Cutting planes from counting electrons and coupling spins: 9 electrons in 8 orbitals of VC at 3.25 Å

VC, with its nuclei 3.25 Å apart along z. We keep 9 electrons in 8 localized ROHF/def2-SVP orbitals of the doublet, and freeze the other 20. Filled in the mean field: 1 = s(C), 2 = dπ(V), 3 = p(C), 4 = s(V). Half filled: 5 = d(V). Empty: 6 = pz(C), 7 = p′(C), 8 = dπ′(V).

H = Σ h_pq E_pq + ½ Σ (pq|rs)(E_pq E_rs − δ_qr E_ps), where E_pq = a_p†a_q + b_p†b_q, and a and b annihilate up and down electrons. Our bounds are for this finite model, defined by these rounded integrals, with h_pq = h_qp, (pq|rs) = (qp|rs) = (rs|pq) and all others zero. Repulsion integrals under 2 were replaced by their mean field. All energies are in millihartree.
h11 = −3056, h22 = −3095, h33 = −2686, h44 = −2129, h55 = −3108, h66 = −2739, h77 = −2754, h88 = −3045, h14 = −88, h15 = −1, h16 = 113, h27 = 8, h38 = 1, h45 = −21, h46 = 194, h56 = −8
(11|11) = 565, (11|22) = 164, (11|33) = 540, (11|44) = 177, (11|55) = 162, (11|66) = 546, (11|77) = 565, (11|88) = 165, (22|22) = 726, (22|33) = 161, (22|44) = 318, (22|55) = 672, (22|66) = 177, (22|77) = 162, (22|88) = 650, (33|33) = 555, (33|44) = 174, (33|55) = 159, (33|66) = 505, (33|77) = 522, (33|88) = 162, (44|44) = 250, (44|55) = 319, (44|66) = 186, (44|77) = 174, (44|88) = 316, (55|55) = 750, (55|66) = 174, (55|77) = 159, (55|88) = 677, (66|66) = 570, (66|77) = 529, (66|88) = 177, (77|77) = 610, (77|88) = 162, (88|88) = 684
(13|13) = 112, (14|14) = 7, (16|16) = 111, (17|17) = 116, (24|24) = 8, (25|25) = 33, (28|28) = 27, (34|34) = 2, (36|36) = 28, (37|37) = 29, (45|45) = 7, (46|46) = 25, (47|47) = 2, (48|48) = 9, (58|58) = 19, (67|67) = 30
(11|14) = 14, (11|15) = −4, (11|16) = 4, (11|27) = 6, (11|38) = −14, (11|45) = 4, (11|46) = −87, (11|56) = −6, (22|15) = 3, (22|16) = −25, (22|27) = −12, (22|38) = 10, (22|45) = 5, (22|46) = 32, (22|56) = 13, (33|14) = 14, (33|15) = −4, (33|27) = 5, (33|38) = −15, (33|45) = 3, (33|46) = −79, (33|56) = −5, (44|14) = 3, (44|15) = 2, (44|16) = −23, (44|27) = −3, (44|38) = 4, (44|46) = 12, (44|56) = 3, (55|14) = −2, (55|15) = 3, (55|16) = −25, (55|27) = −11, (55|38) = 10, (55|46) = 33, (55|56) = 13, (66|14) = 14, (66|15) = −3, (66|27) = 5, (66|38) = −13, (66|45) = 4, (66|46) = −89, (66|56) = −6, (77|14) = 14, (77|15) = −4, (77|27) = 6, (77|38) = −14, (77|45) = 4, (77|46) = −83, (77|56) = −6, (88|15) = 3, (88|16) = −25, (88|27) = −10, (88|38) = 11, (88|46) = 31, (88|56) = 12
(12|17) = 2, (13|18) = −4, (13|34) = 5, (13|48) = 2, (14|16) = −24, (14|46) = −5, (15|16) = −2, (16|38) = −2, (16|46) = 2, (17|24) = 2, (17|47) = 4, (24|25) = 3, (24|26) = 2, (25|26) = 2, (27|46) = −2, (34|36) = −6, (38|46) = 3, (45|56) = 2, (46|56) = 2, (47|67) = −6, (48|58) = −2, (48|68) = 2

How far can a lower bound on the energy E of the lowest doublet be raised by linear inequalities that can be derived by hand, with no new matrix conditions? The variational 2-RDM (two-electron reduced density matrix) lower bound, or bootstrap, is a semidefinite program. Its unknowns are the one- and two-body moments (expectation values), and it minimizes ⟨H⟩ under conditions that the true state meets. The moments that it finds, the minimizer, need not be those of any state. They can be taken real, and averaged over spin rotations and the changes of orbitals' signs that leave H unchanged. For an open shell, averaging over rotations makes the program smaller but the bound weaker. We start with the sum rules ⟨N⟩ = 9, ⟨E_pq N⟩ = 9⟨E_pq⟩ and ⟨S²⟩ = ¾, and with ⟨O†O⟩ ≥ 0 for every O that removes two electrons (the P condition), adds two (Q) or moves one (G). At each step we try several further conditions, and keep the cheapest that gains at least two thirds as much as the best.

For orbital 1, say, n1 = E11, m1 = 2 − n1, q1 = n1 − 1, S1 is its spin, and z1, s1 and d1 project on zero, single and double occupation. A configuration lists the number of electrons in each orbital. The upper bound comes from a trial state, here the lowest doublet eigenvector, at −14653.943. Its main configurations, with their weights rounded down, are 21121011 96.6%, 01121211 2.1%, 21111111 0.55%, 21221010 0.29%, 22121001 0.17%, 21101211 0.05%. Numbers are computed in floating point unless they are called proved. Proved bounds are rounded outwards. Unproved energies and gains can be off by 1 in their last digit, as we round them so that they add up. Working uses the printed numbers, an expectation value given without working uses the unrounded moments, and a 0 may be a small number rounded.

Step 1. P, Q and G give −14669.743, which leaves a gap of 15.800. We show a few of the moments, rounded, in units of 10⁻³. We mostly pick ones that differ a lot from the trial state's, or that a test below depends on.
moment | meaning | trial state | minimizer
z1 | s(C) empty | 21 | 53
S1·S2 | spin correlation of s(C) and dπ(V) | 0 | −25
S1·S3 | spin correlation of s(C) and p(C) | 0 | 24
S1·S7 | spin correlation of s(C) and p′(C) | 0 | 25
S5·S6 | spin correlation of d(V) and pz(C) | 0 | −138
S5·S7 | spin correlation of d(V) and p′(C) | −415 | −143
E64 | an electron from s(V) to pz(C) | 36 | −30
Against the trial state, the minimizer changes the terms of H that move no electrons by +19.79. Among the others, it saves most on moving an electron from s(V) to pz(C) (−10.02), then a pair from s(C) to pz(C) (−8.02), then a pair from s(C) to p′(C) (−5.20).

To find the numbered tests, we scan thousands of simple inequalities at the minimizer, and pick a few that it breaks, favouring short ones with a large estimated gain.

(1) An odd number of electrons in p(C) leaves a net spin. With Y = q3 and T = 2 S1 − S3, Y + 2Tz is odd, so its square is at least 1, and averaging over rotations gives 3Y² + 4T² ≥ 3.
⟨Y²⟩ = ⟨1 − s3⟩ = 1000 − 945 = 55
⟨T²⟩ = ⟨3 s1 + ¾ s3 − 4 S1·S3⟩ = 3(3) + ¾(945) − 4(24) ≈ 622
⟨3Y² + 4T² − 3⟩ = 3(55) + 4(622) − 3000 = −347, which is impossible. The trial state gives 3.1.

(2) The spin of s(C) can't pair fully with dπ(V), d(V) and dπ′(V) at once. They have spin j ≤ 3/2, and its product with a spin ½ is at least −(j + 1)/2. So S1·(S2 + S5 + S8) ≥ −(5/4) s1.
⟨(5/4) s1 + S1·S2 + S1·S5 + S1·S8⟩ = (5/4)(3) + (−25) + (−14) + (−23) ≈ −58, which is impossible. The trial state gives 0.1.

(3) Let F be the part of H on s(C), pz(C) and p′(C), with the mean field of electrons outside (1 in orbital 2, 1 in orbital 3, 2 in orbital 4, 1 in orbital 5, 1 in orbital 8), which makes h11 = −1734, h66 = −1373, h77 = −1417.5, h16 = −3, h17 = 0 and h67 = 0.
Diagonalizing it for each number of electrons and spin that can occur there, and rounding down to eighths, shows that F is at least: (0, 0) 0, (1, ½) −1734.125, (2, 0) −2936.75, (2, 1) −2702.625, (3, ½) −3322.875, (3, 3/2) −3141.5, (4, 0) −3141.375, (4, 1) −3199.625, (5, ½) −2492.5, (6, 0) −1258.
With X = n1 + n6 + n7 − 3 and T = S1 + S6 + S7, it follows that F ≥ L = −3368.75 − 192 X + 240 X² + 60 T². This is a subsystem constraint.
As plain numbers, the minimizer has ⟨F⟩ = −3304.68, ⟨X⟩ = 0.0927, ⟨X²⟩ = 0.109 and ⟨T²⟩ = 0.9796, so ⟨F − L⟩ = −3304.68 + 3368.75 + 192(0.0927) − 240(0.109) − 60(0.9796) ≈ −3.07, which is impossible. The trial state gives 1.94. Mixing in 3.07/5.01 ≈ 61% of the trial state would repair it, so alone it can close at most that much of the gap.

A condition's cost is its number of Lagrange multipliers: one for an equation or inequality, and r(r + 1)/2 for each spin block with r rows, which makes 6304 for P, Q and G. Its gain is the rise in the bound when we add it and solve again.
condition | cost | gain
(1) alone | 1 | 2.539
(2) alone | 1 | 0.887
(3) alone | 1 | 0.172
(1), (2) and (3) | 3 | 2.747
(1) for every choice of orbitals | 56 | 3.484
We keep (1) alone, and the gap falls to 13.261.

Step 2.
moment | meaning | trial state | minimizer
z1 | s(C) empty | 21 | 46
q2m4 | excess electrons in dπ(V) times holes in s(V) | 0 | 25
S1·S7 | spin correlation of s(C) and p′(C) | 0 | 24
S2·S6 | spin correlation of dπ(V) and pz(C) | 0 | −185
E64 | an electron from s(V) to pz(C) | 36 | −43

(4) X = m4 − q2 − q8, or 4 less the electrons in dπ(V), s(V) and dπ′(V), takes integer values, so X² ≥ X.
⟨X⟩ = ⟨m4 − q2 − q8⟩ = 82 − 14 − 2 = 66
⟨X²⟩ = ⟨2 + m4 − s2 + 2 z4 − s8 − 2 q2m4 + 2 q2q8 − 2 m4q8⟩ = 2000 + 82 − 984 + 2(9) − 985 − 2(25) + 2(4) − 2(21) = 47
⟨½X(X − 1)⟩ = ½(47) − ½(66) = −9.5, which is impossible. The trial state gives 2.5. So alone it can close at most 9.5/12 ≈ 79% of the gap.

(5) The spin of p′(C) can couple to s(C) only while that holds one electron, and S1·S7 is −¾ in a singlet and ¼ in a triplet. So S1·S7 ≤ ¼ s1.
⟨¼ s1 − S1·S7⟩ = ¼(12) − 24 = −21, which is impossible. The trial state gives 0.

(6) An odd number of electrons in p′(C) leaves a net spin. With Y = q7 and T = 2 S1 − S7, Y + 2Tz is odd, so 3Y² + 4T² ≥ 3.
⟨Y²⟩ = ⟨1 − s7⟩ = 1000 − 903 = 97
⟨T²⟩ = ⟨3 s1 + ¾ s7 − 4 S1·S7⟩ = 3(12) + ¾(903) − 4(24) ≈ 617
⟨3Y² + 4T² − 3⟩ = 3(97) + 4(617) − 3000 = −241, which is impossible. The trial state gives 3.1.

condition | cost | gain
(4) alone | 1 | 0.056
(5) alone | 1 | 3.176
(6) alone | 1 | 0.945
(2) alone | 1 | 0.168
(3) alone | 1 | 0.031
(4), (5) and (6) | 3 | 3.229
(4) for every choice of orbitals | 56 | 0.080
(5) for every choice of orbitals | 56 | 4.153
(6) for every choice of orbitals | 56 | 0.945
We keep (5) alone, and the gap falls to 10.085.

Step 3. The unit is now 10⁻⁴.
moment | meaning | trial state | minimizer
n6q7 | electrons in pz(C) times excess electrons in p′(C) | −3 | −1218
S1·S3 | spin correlation of s(C) and p(C) | 1 | 138
S1·S8 | spin correlation of s(C) and dπ′(V) | −1 | −304
S5·S6 | spin correlation of d(V) and pz(C) | 2 | −1762
E64 | an electron from s(V) to pz(C) | 362 | −583

(7) W = S1·S7 − 3 S1·S3 vanishes unless s(C) has an unpaired electron. If only orbital 7 has one too, W ≥ −¾, and if only 3 has, W ≥ −¾. If both have, W is −½ in the quartet and ½ ± ½√13 in the doublets. So, rounding down, W ≥ −(11/8) s1.
⟨(11/8) s1 + S1·S7 − 3 S1·S3⟩ = (11/8)(184) + 46 − 3(138) = −115, which is impossible. The trial state gives 3.5.

(8) X = q3 + n6 + q7 − m1, the electrons in s(C), p(C), pz(C) and p′(C) less 4, takes integer values, so X² ≥ X.
⟨X⟩ = ⟨q3 + n6 + q7 − m1⟩ = −558 + 3399 + (−1324) − 827 = 690
⟨X²⟩ = ⟨2 + m1 + n6 + 2 z1 − s3 + 2 d6 − s7 − 2 m1q3 − 2 m1n6 − 2 m1q7 + 2 q3n6 + 2 q3q7 + 2 n6q7⟩ = 20000 + 827 + 3399 + 2(322) − 9374 + 2(286) − 8640 − 2(143) − 2(1221) − 2(306) + 2(−559) + 2(5) + 2(−1218) = 544
⟨½X(X − 1)⟩ = ½(544) − ½(690) = −73, which is impossible. The trial state gives 24.5. So alone it can close at most 73/97.5 ≈ 75% of the gap.

(9) The spin of s(C) can't pair fully with dπ(V) and dπ′(V) at once. They have spin j ≤ 1. So S1·(S2 + S8) ≥ −s1.
⟨s1 + S1·S2 + S1·S8⟩ = 184 + (−136) + (−304) = −256, which is impossible. The trial state gives 1.3.

A triangle inequality says that the probabilities of an occupation pattern on three spin orbitals and of its opposite have a nonnegative sum.
condition | cost | gain
(7) alone | 1 | 0.497
(8) alone | 1 | 0.115
(9) alone | 1 | 0.048
(6) alone | 1 | 0.000
(6) for every choice of orbitals | 56 | 0.000
(9) for every choice of orbitals | 168 | 0.062
(7) for every choice of orbitals | 336 | 0.853
all triangle inequalities | 1120 | 0.455
The last addition has cut the gain of (6) from 0.945 to 0.000. We keep (7) for every choice of orbitals, and the gap falls to 9.232.

Step 4.
moment | meaning | trial state | minimizer
z1 | s(C) empty | 214 | 278
S1·S6 | spin correlation of s(C) and pz(C) | 0 | 38
S2·S6 | spin correlation of dπ(V) and pz(C) | 3 | −1098
S7·S8 | spin correlation of p′(C) and dπ′(V) | −4090 | −2318
E64 | an electron from s(V) to pz(C) | 362 | −696
Against the trial state, the minimizer changes the terms of H that move no electrons by +18.09. Among the others, it saves most on moving an electron from s(V) to pz(C) (−13.12), then a pair from s(C) to p′(C) (−4.43).

(10) The spin of pz(C) can couple to s(C) only while that holds one electron. So S1·S6 ≤ ¼ s1.
⟨¼ s1 − S1·S6⟩ = ¼(70) − 38 = −20.5, which is impossible. The trial state gives 1.2.

condition | cost | gain
(10) alone | 1 | 0.121
(8) alone | 1 | 0.110
(10) for every choice of orbitals | 56 | 0.187
all triangle inequalities | 1120 | 0.292
We keep all triangle inequalities, and the gap falls to 8.940.

Step 5.
moment | meaning | trial state | minimizer
m4n6 | holes in s(V) times electrons in pz(C) | 89 | 1305
S1·S3 | spin correlation of s(C) and p(C) | 1 | 29
S2·S6 | spin correlation of dπ(V) and pz(C) | 3 | −1129
S7·S8 | spin correlation of p′(C) and dπ′(V) | −4090 | −2330
E64 | an electron from s(V) to pz(C) | 362 | −693

(11) An odd number of electrons in s(C) and s(V) leaves a net spin. With Y = m1 + m4 − 2 n6 + 1 and T = S1 − S4, Y + 2Tz is odd, so 3Y² + 4T² ≥ 3.
⟨Y²⟩ = ⟨1 + 3 m1 + 3 m4 + 2 z1 + 2 z4 + 8 d6 + 2 m1m4 − 4 m1n6 − 4 m4n6⟩ = 10000 + 3(593) + 3(864) + 2(268) + 2(106) + 8(307) + 2(272) − 4(1036) − 4(1305) = 8755
⟨T²⟩ = ⟨¾ s1 + ¾ s4 − 2 S1·S4⟩ = ¾(56) + ¾(653) − 2(11) ≈ 510
⟨3Y² + 4T² − 3⟩ = 3(8755) + 4(510) − 30000 = −1695, which is impossible. The trial state gives 45.

(12) The spin of p(C) can couple to s(C) only while that holds one electron. So S1·S3 ≤ ¼ s1.
⟨¼ s1 − S1·S3⟩ = ¼(56) − 29 = −15, which is impossible. The trial state gives 0.2.

condition | cost | gain
(11) alone | 1 | 0.054
(12) alone | 1 | 0.128
(10) alone | 1 | 0.040
(11) and (12) | 2 | 0.200
(12) for every choice of orbitals | 56 | 0.128
(10) for every choice of orbitals | 56 | 0.128
(11) for every choice of orbitals | 168 | 0.054
We keep (11) and (12), and the gap falls to 8.740.

Erdahl's T1 condition is ⟨O†O + OO†⟩ ≥ 0 for any sum O of products of three annihilators. The three-body terms cancel. T2 is like T1, but for products of a creator followed by two annihilators. T2′ extends T2 by letting each of its two squares add its own single annihilators, on any of the same orbitals, to O.
These five additions cost 1460, and close 45% of the gap. Leaving out each addition in turn would lose 0.000, 0.178, 0.083, 0.267 and 0.200. So (1) could now be dropped. For comparison, P, Q and G would leave 9.385 with all of T1 at a cost of 15792, or 2.045 with all of T2′ at a cost of 164856. On top of all of T2′, our inequalities would still gain 0.088, so it doesn't imply them all.

For the member of the multiplet with Sz = S, which S₊ annihilates, instead of the average over rotations, P, Q and G alone would cost 18200 and leave an energy gap of 14.660.

For the conditions that we kept, the Lagrange multipliers write H as a constant plus terms with nonnegative expectation values (a sum-of-squares certificate, too long to print). Rounding them and the trial state, checking in exact arithmetic and rounding the result outwards proves −14662.684 ≤ E ≤ −14653.943.
Evaluating the certificate in the trial state shows where the remaining gap is, rounded so as to add up: 1.933 in P, 1.076 in Q, 5.566 in G, 0.004 in (5), 0.045 in (7) for every choice of orbitals, 0.109 in all triangle inequalities and 0.007 in (11) and (12). The other condition has under 0.001.